Building the Kantorovich potential of four electrons on 9 sites of a square lattice

A finite lattice model has four electrons, at most one per site. The sites are A (0,0), B (1,0), C (2,0), D (0,1), E (1,1), F (2,1), G (0,2), H (1,2), J (2,3):

  A B C
  D E F
  G H
      J

The gate-screened pair energy 120(1/r − 1/√(r² + 16)) is rounded to w = 91, 57, 33, 27, 18, 16, 14, 11 at squared distances r² = 1, 2, 4, 5, 8, 9, 10, 13. The mean occupations are ρ = A 0.55, B 0.4, C 0.2, D 0.95, E 0.55, F 0.25, G 0.55, H 0.35, J 0.2. A plan is a mixture of configurations (lists of occupied sites) with these means, and V is the least mean repulsion of any plan. No quantum state with these occupations has less.

The pair energies are
   B  C  D  E  F  G  H  J
A 91 33 91 57 27 33 27 11
B    91 57 91 57 27 33 14
C       27 57 91 18 27 16
D          91 33 91 57 18
E             91 57 91 27
F                27 57 33
G                   91 27
H                      57

Given any potential u on the sites, call a configuration's repulsion minus its sum of u its net energy. If c is the lowest of the 126 net energies, averaging gives V ≥ c + Σ u_i ρ_i. Start from the Hartree potential Σ_{j≠i} w_ij ρ_j, rounded: u = A 197, B 216, C 157, D 210, E 257, F 179, G 194, H 213, J 90. The lowest is ACEG, with c = 255 − 197 − 157 − 257 − 194 = −550, so V ≥ −550 + 811 = 261.

If every lowest configuration has at most k electrons in a set S, but ρ(S) > k, raising u on S by δ gains δ(ρ(S) − k), until a fuller configuration ties. Each step scans many sets for an S with a large gain. It lists the configurations that are lowest, then one that ties with them soonest and its present net energy.
1. S = DE has ρ = 1.5 but gets 1 from ACEG. CDEH has 2 there, at 350 − 157 − 210 − 257 − 213 = −487, so δ = 63. Now u = (197, 216, 157, 273, 320, 179, 194, 213, 90), c = −613, V ≥ 292.5.
2. S = ADGHJ has ρ = 2.6 but gets 2 from ACEG, CDEH. ADEH has 3 there, at 414 − 197 − 273 − 320 − 213 = −589, so δ = 24. Now u = (221, 216, 157, 297, 320, 179, 218, 237, 114), c = −661, V ≥ 306.9.
3. S = BDFG has ρ = 2.15 but gets 1 from ACEG, ADEH, AEGJ, CDEH. CDEG has 2 there, at 341 − 157 − 297 − 320 − 218 = −651, so δ = 10. Now u = (221, 226, 157, 307, 320, 189, 228, 237, 114), c = −671, V ≥ 318.4.
4. S = ABDFG has ρ = 2.7 but gets at most 2 from ACEG, ADEH, AEGJ, CDEG, CDEH. BDEG has 3 there, at 414 − 226 − 307 − 320 − 228 = −667, so δ = 4. Now u = (225, 230, 157, 311, 320, 193, 232, 237, 114), c = −679, V ≥ 321.2.
5. S = ABCDGHJ has ρ = 3.2 but gets 3 from ACEG, ADEH, AEGJ, BDEG, CDEG. ACDH has 4 there, at 262 − 225 − 157 − 311 − 237 = −668, so δ = 11. Now u = (236, 241, 168, 322, 320, 193, 243, 248, 125), c = −712, V ≥ 323.4.
6. S = ADFG has ρ = 2.3 but gets 2 from ACDH, ACEG, ADEH, AEGJ, BDEG, CDEG. ADFH has 3 there, at 292 − 236 − 322 − 193 − 248 = −707, so δ = 5. Now u = (241, 241, 168, 327, 320, 198, 248, 248, 125), c = −722, V ≥ 324.9.
7. S = DGHJ has ρ = 2.05 but gets at most 2 from ACDH, ACEG, ADEH, ADFH, AEGJ, BDEG, BDFG, CDEG. DEGJ has 3 there, at 311 − 327 − 320 − 248 − 125 = −709, so δ = 13. Now u = (241, 241, 168, 340, 320, 198, 261, 261, 138), c = −748, V ≥ 325.55.
8. S = ABCDEFJ has ρ = 3.1 but gets 3 from ACDH, ADEH, ADFH, AEGJ, BDEG, BDFG, CDEG, DEGJ. ADEJ has 4 there, at 295 − 241 − 340 − 320 − 138 = −744, so δ = 4. Now u = (245, 245, 172, 344, 324, 202, 261, 261, 142), c = −760, V ≥ 325.95.
9. S = ADG has ρ = 2.05 but gets 2 from ACDH, ADEH, ADEJ, ADFH, AEGJ, BDEG, BDFG, CDEG, DEGJ. ADEG has 3 there, at 420 − 245 − 344 − 324 − 261 = −754, so δ = 6. Now u = (251, 245, 172, 350, 324, 202, 267, 261, 142), c = −772, V ≥ 326.25.

The lowest configurations can now be mixed into ρ, and such a plan attains the bound:
probability | configuration | repulsion | sum of u
0.25 | BDFG | 57 + 57 + 27 + 33 + 91 + 27 = 292 | 1064
0.2 | ACDH | 33 + 91 + 27 + 27 + 27 + 57 = 262 | 1034
0.15 | ADEH | 91 + 57 + 27 + 91 + 57 + 91 = 414 | 1186
0.15 | BDEG | 57 + 91 + 27 + 91 + 91 + 57 = 414 | 1186
0.1 | ADEJ | 91 + 57 + 11 + 91 + 18 + 27 = 295 | 1067
0.05 | ADEG | 91 + 57 + 33 + 91 + 91 + 57 = 420 | 1192
0.05 | AEGJ | 57 + 33 + 11 + 57 + 27 + 27 = 212 | 984
0.05 | DEGJ | 91 + 91 + 18 + 57 + 27 + 27 = 311 | 1083
Hence V = 0.25·292 + 0.2·262 + 0.15·414 + 0.15·414 + 0.1·295 + 0.05·420 + 0.05·212 + 0.05·311 = 326.25, which is 79.47 below the mean field, Σ_{i<j} w_ij ρ_i ρ_j ≈ 405.72. Relative to that 79.47, the gap was 82% initially, 24% after step 2, 3.6% after step 5, 0.88% after step 7 and 0.38% after step 8.

Other starting points would have given:
trial potential | u, rounded | lowest | V ≥ | gap
zero | 0, 0, 0, 0, 0, 0, 0, 0, 0 | ACGJ | 138 | 237%
the Fermi–Amaldi potential, 3/4 of Σ_{j≠i} w_ij ρ_j | 148, 162, 118, 158, 193, 134, 146, 160, 67 | ACEG | 259.25 | 84%
the potential of ρ less the one unit of charge nearest the site (its own first) | 156, 161, 89, 206, 216, 110, 153, 154, 56 | AEGJ | 290.25 | 45%